Forces and potentials from energy bounds for ¹Σ⁺ and ³Π in FHe⁹⁺ at R = 0.3 bohr

Two electrons move in the continuum around fixed nuclei: F and He are a distance R apart, where R = 0.3. In atomic units Ĥ = h₁ + h₂ + 1/r₁₂, with h = −∇²/2 − 9/r_F − 2/r_He. Energies omit the nuclear repulsion, 18/0.3 = 60. The point group is C∞v, of whose rotations about the z axis only multiples of 45° are used to sort the states. In each of the sectors ¹Σ⁺ (totally symmetric) and ³Π (transforming like x), the levels are E₀ ≤ E₁ ≤ …, with each multiplet counted once. What does an enclosure of E₀ prove about the exact state?

Bounds are rounded outwards (lower ones and ρ down, upper ones up), and the factor 2λ + 2c − s is rounded up. Relative widths come from the printed numbers.

Certified lower bounds on the levels of h include −47.215 (1σ), −16.613 (2σ), −14.128 (1π), −13.142 (3σ), −6.774 (2π) and −6.428 (3π). Their sums bound the levels of Ĥ, as the repulsion is positive. Bazley's projection, 1/r₁₂ ≥ (Q r₁₂ Q)⁻¹ with Q spanned by the pairs of 43 orbitals, restores part of it:

sector | some low configurations without repulsion | Bazley's E₀ ≥ | Bazley's E₁ ≥
¹Σ⁺ | (1σ)² −94.430, 1σ 2σ −63.828, 1σ 3σ −60.357 | −89.299 | −61.129
³Π | 1σ 1π −61.343, 1σ 2π −53.989, 1σ 3π −53.643 | −59.193 | −52.846

A normalized ψ of K correlated Gaussians has λ = ⟨Ĥ⟩ and r = (Ĥ − λ)ψ. Even with half its kinetic energy, h is certified to stay above −89. So with T the electrons' kinetic energy and any s > 0, Ĥ + c ≥ (T + s)/2 for c = 178 + s/2. Given ρ ≤ E₁ and μ ≥ ⟨r|(Ĥ + c)⁻¹|r⟩, the weighted Temple inequality bounds λ − E₀ by ε = μ(ρ + c)/(ρ − λ). Where Bazley's bound on E₀ is closer, ε is the distance to that. The part χ of ψ orthogonal to the exact state lies above ρ and has ⟨χ|Ĥ − E₀|χ⟩ ≤ ε, so ‖χ‖² ≤ b = ε/(ρ − λ) and ⟨χ|T|χ⟩ ≤ τ = 2ε + (2λ + 2c − s)b. By hydrogen's inequality ⟨χ|1/r|χ⟩ ≤ ‖χ‖‖∇χ‖, its 1/r₁₂ is at most √(bτ), and its Σ1/r over both electrons twice that. For an operator A ≥ 0, √⟨A⟩ obeys the triangle inequality, so the exact mean lies between the two values (√⟨ψ|A|ψ⟩ ± √⟨χ|A|χ⟩)², once the larger is divided by 1 − b. Each step is rounded outwards, with μ covering the rounding of λ, and each ± has one more unit in its last digit for the rounding of the root before it.

¹Σ⁺ has ρ = −61.13, s = 50 and c = 203. Some smaller bases give:

K | λ | μ | ε | b | τ | √(T in ψ) ± √τ | exact T
16 | −88.916 | 0.0247 | 0.127 | 0.00458 | 1.08 | 8.73 ± 1.05 | [58, 97]
32 | −88.9246 | 0.00223 | 0.0114 | 0.000411 | 0.0961 | 8.732 ± 0.311 | [70, 82]
64 | −88.925468 | 0.000146 | 0.000746 | 2.69×10⁻⁵ | 0.00629 | 8.7316 ± 0.0795 | [74.8, 77.7]

At K = 128 (11 s), λ = −88.9255154 and μ = 1.32×10⁻⁵. Rounding up, ε = 0.0000674, b = 0.0000674/27.7955154 = 2.43×10⁻⁶, τ = 2·0.0000674 + 178.15·2.43×10⁻⁶ = 0.000568 and √(bτ) = 3.72×10⁻⁵.

A | mean in ψ | its root ± √(bound in χ) | exact mean | relative width
T | 76.24063 | 8.7316 ± 0.0240 | [75.82, 76.67] | 1.1%
1/r₁₂ | 5.343951 | 2.31170 ± 0.00611 | [5.315, 5.373] | 1.1%
Σ1/r_F | 17.414799 | 4.17310 ± 0.00864 | [17.34, 17.49] | 0.86%
Σ1/r_He | 6.888449 | 2.62459 ± 0.00864 | [6.843, 6.934] | 1.3%

³Π has ρ = −52.85, s = 50 and c = 203 (its Gaussians also reach ³Φ, which Bazley's bound puts above −50.415). Some smaller bases give:

K | λ | μ | ε | b | τ | √(T in ψ) ± √τ | exact T
16 | −59.153 | 0.0257 | 0.040 | 0.00635 | 1.59 | 7.18 ± 1.28 | [34, 73]
32 | −59.1647 | 0.00277 | 0.0283 | 0.00449 | 1.13 | 7.18 ± 1.08 | [37, 69]
64 | −59.1657 | 0.000465 | 0.0111 | 0.00176 | 0.441 | 7.181 ± 0.666 | [42, 62]

At K = 128 (14 s), λ = −59.16586 and μ = 9.99×10⁻⁵. Rounding up, ε = 0.00238, b = 0.00238/6.31586 = 0.000377, τ = 2·0.00238 + 237.67·0.000377 = 0.0944 and √(bτ) = 0.00597.

A | mean in ψ | its root ± √(bound in χ) | exact mean | relative width
T | 51.5616 | 7.181 ± 0.309 | [47.2, 56.2] | 17%
1/r₁₂ | 2.10808 | 1.4519 ± 0.0774 | [1.88, 2.34] | 22%
Σ1/r_F | 11.3205 | 3.365 ± 0.111 | [10.5, 12.1] | 14%
Σ1/r_He | 5.4755 | 2.340 ± 0.111 | [4.9, 6.1] | 22%

The total energy E is E₀ ∈ [λ − ε, λ] plus the centres' own 60. The virial theorem gives the force on a uniform stretch, −R dE/dR = E + ⟨T⟩:

state | E | E + ⟨T⟩ | dE/dR | the frame tends to
¹Σ⁺ | [−28.9256, −28.9255] | [46.8944, 47.7445] | [−159.2, −156.3] | expand
³Π | [0.8317, 0.8342] | [48.0317, 57.0342] | [−191, −160] | expand

The exact means are ordered as follows.
T: ³Π < ¹Σ⁺
1/r₁₂: ³Π < ¹Σ⁺
Σ1/r_F: ³Π < ¹Σ⁺
Σ1/r_He: ³Π < ¹Σ⁺